Twelve electrons in a two-dimensional parabolic dot

N = 12 electrons have H = Σ½(pᵢ² + rᵢ²) + ΣV(rᵢⱼ) on ℝ², in oscillator units, with V = 1/r for each of 66 pair distances r. The ratio of the oscillator length to the effective Bohr radius is thus 1. E is the ground-state energy.

Bounds are rounded outwards (lower ones down, upper ones up), and the constants in the Onsager bound in the safe direction. Gaps come from the printed numbers.

Filling shells gives 2 × 1 + 4 × 2 + 6 × 3 = 28 for V = 0, of which 27 is internal. Keeping fractions x of the internal kinetic energy and y of the trap leaves 27√(xy).

Tangent: convexity in r² gives 1/r ≥ 3/(2 × 2.75) − r²/(2 × 2.75³). Over 66 pairs that uses 12 × 1/2.75³ = 0.57701 of the trap, so E ≥ 1 + 27√0.42299 + 99/2.75, at least 54.56.

Pairs: give them 0.3 of the kinetic energy and 0.71 of the trap, as 0.6p²/12 + 0.71r²/24 + 1/r each. Its levels are certified to be at least 0.6506 if even and 0.6586 if odd, and the Young diagram [2⁶] allows the most even pairs, (66 − 24)/2 = 21. So E ≥ 1 + 27√(0.7 × 0.29) + 21 × 0.6506 + 45 × 0.6586 ≥ 56.46. Giving them everything, as Hall and Post do, yields 55.16.

Onsager: centre a countercharge 12 on the centre of mass, ρ = 0, with surface density ∝ √(3.65² − ρ²). In the plane its potential is at least 9π(1 − ρ²/26.645)/3.65, and its self-energy is 43.2π/3.65. Spreading each electron on a sphere of radius 3.65/√36 costs at most √36/3.65. As field energy is positive, ΣV + 0.58146 × ½Σρᵢ² ≥ 1 × (55.774 − 19.727) up to rounding, so E ≥ 1 + 27√0.41854 + 36.047, at least 54.51.

From above, take the closed-shell determinant at internal frequency Ω. By relative quanta q, with 1/r in units of √(πΩ/2):
q | pairs | ⟨1/r⟩ | product
0 | 87/8 | 1 | 10.875
1 | 63/2 | 1/2 | 15.750
2 | 33/4 | 1/2 | 4.125
3 | 27/2 | 3/8 | 5.063
4 | 15/8 | 3/8 | 0.703
The sum is 36.516, so the energy is 1 + 13.5(Ω + 1/Ω) + 45.766√Ω, and Ω = 0.55 gives E ≤ 66.92.

Relative to the shift 66.92 − 28, the gaps are 32% for the tangent, 27% for pairs and 32% for Onsager, so 56.46 ≤ E ≤ 66.92.

For other N:
N | free | tangent point | tangent bound | radius | Onsager | Ω | upper
6 | 10 | 2.25 | 17.19 | 3.15 | 15.73 | 0.6 | 20.67
11 | 25 | 2.7 | 47.49 | 3.6 | 46.96 | 0.56 | 58.02
13 | 32 | 2.8 | 62.58 | 3.75 | 63.13 | 0.55 | 76.90
24 | 80 | 3.35 | 172.08 | 4.4 | 185.58 | 0.51 | 215.56